An exciton in a polarizable monolayer in a magnetic field

The Rytova–Keldysh attraction with screening length r₀ = 2 is v = ∫₀^∞ e^(−t) dt/√(r² + 4t²). In excitonic units the relative motion in the continuum plane has H = −½∇² + V, with V = −v + 0.005r² for equal masses and zero pseudomomentum in a field B = 0.2. Enclose E, the lowest level with angular momentum m = 2.

Bounds are rounded outwards (lower ones down, upper ones up), and coefficients so as to lower each tangent and raise the parabola. Gaps and percentages come from the printed numbers.

On radial functions, with measure r dr, H = −½(d²/dr² + (1/r)d/dr) + 2/r² + V. Near 0, v ≈ 0.5 ln(2.246/r) + 0.25r, and far out v ≈ 1/r − 4/r³. Since V ≥ −1/r, the Coulomb level with no nodes, n = 5/2, gives E ≥ −1²/(2·2.5²) = −2/25. V is convex in 1/r, so it lies above its tangent at r = 4.3, 0.2455 − 1.55/r. Hence E ≥ 0.2455 − 1.55²/(2·2.5²) ≥ 0.0533. V is concave in r², so it lies below the parabola −0.2747 + 0.008741r² that touches at r = 4.7. Its frequency is ω = √0.017482, so E ≤ −0.2747 + 3ω ≤ 0.122.

The positive function ψ = r² (r + 36)^(140.4) exp(−4.08r) has
  Hψ/ψ = V − 8.3232 + 0.45/r + 582.582/(r + 36) − 9785.88/(r + 36)².
Interval arithmetic shows that this exceeds 0.096 everywhere, so by Barta's theorem E does too.
Some values, each from the unrounded v:
r | r·v | V | tangent | parabola | Hψ/ψ
0.1 | 0.158 | −1.58 | −15.3 | −0.275 | 3.23
0.5 | 0.428 | −0.855 | −2.85 | −0.273 | 0.338
1 | 0.592 | −0.587 | −1.30 | −0.266 | 0.137
2 | 0.755 | −0.357 | −0.530 | −0.240 | 0.0987
3 | 0.835 | −0.233 | −0.271 | −0.196 | 0.0977
5 | 0.911 | −0.0571 | −0.0645 | −0.0562 | 0.0975
7 | 0.945 | 0.110 | 0.0241 | 0.154 | 0.107
10 | 0.968 | 0.403 | 0.0905 | 0.599 | 0.165
20 | 0.991 | 1.95 | 0.168 | 3.22 | 0.933

Temple's E ≥ ⟨H⟩ − variance/(ρ − ⟨H⟩) needs a floor ρ under all but one level of m = 2. The tangent at r = 5.2, with n = 7/2, gives 0.3835 − 2.207²/(2·3.5²) ≥ 0.1846. Counting nodes in a staircase below V gives ρ = 0.316. The trial φ = r² (1 + 0.82r)exp(−0.82r) has Hφ = r² (2.0172 − 0.275684r)exp(−0.82r) + Vφ, so ⟨H⟩ ≈ 0.2017 − 0.2168 + 0.1205 = 0.1054, the first term being kinetic, with variance 0.00291. Subtracting 0.00291/0.211 gives E ≥ 0.091.

Lehmann's and Ritz's bounds from r² (1 + αr)exp(−αr), with a geometric sequence of α chosen afresh in each row. The moments (uncertified) are Ritz's, and the variance is that of the mixture with the highest Temple bound. Gaps are relative to the last ⟨v⟩.
functions | first α | ratio | ⟨r⟩ | ⟨v⟩ | variance | lower | upper | gap/⟨v⟩ | seconds, given the α
1 | 0.82 | – | 4.60 | 0.217 | 0.0029 | 0.091 | 0.106 | 0.070 | 0.005
2 | 1 | 1.2 | 4.45 | 0.218 | 0.0015 | 0.0959 | 0.1013 | 0.025 | 0.006
3 | 1 | 1.2 | 4.57 | 0.214 | 3.8e-4 | 0.0987 | 0.1005 | 0.0084 | 0.01
5 | 0.6 | 1.2 | 4.53 | 0.215 | 1.1e-4 | 0.09943 | 0.09964 | 9.8e-4 | 0.01
8 | 0.7 | 1.2 | 4.53 | 0.215 | 7.5e-6 | 0.099569 | 0.099583 | 6.5e-5 | 0.02
12 | 0.5 | 1.2 | 4.52 | 0.215 | 1.2e-7 | 0.09957935 | 0.09957990 | 2.6e-6 | 0.02
17 | 0.3 | 1.2 | 4.52 | 0.215 | 4.7e-8 | 0.09957966 | 0.09957987 | 9.8e-7 | 0.04

So 0.09957966 ≤ E ≤ 0.09957987. Half of the variance comes from r < 5.0 with one function, and from r < 7.8 with 17. Relative to ⟨v⟩, the earlier lower bounds fall short of the best upper one by 84% (Coulomb), 22% (tangent) and 1.7% (Barta).

Varying r₀:
r₀ | tangent | parabola | lower | upper
0.7 | 0.031 | 0.1055 | 0.07272 | 0.07274
1.4 | 0.0434 | 0.114 | 0.08771 | 0.08774
2 | 0.0533 | 0.122 | 0.09957 | 0.09958
2.8 | 0.066 | 0.1319 | 0.11330 | 0.11331
5.6 | 0.0985 | 0.1591 | 0.14746 | 0.14747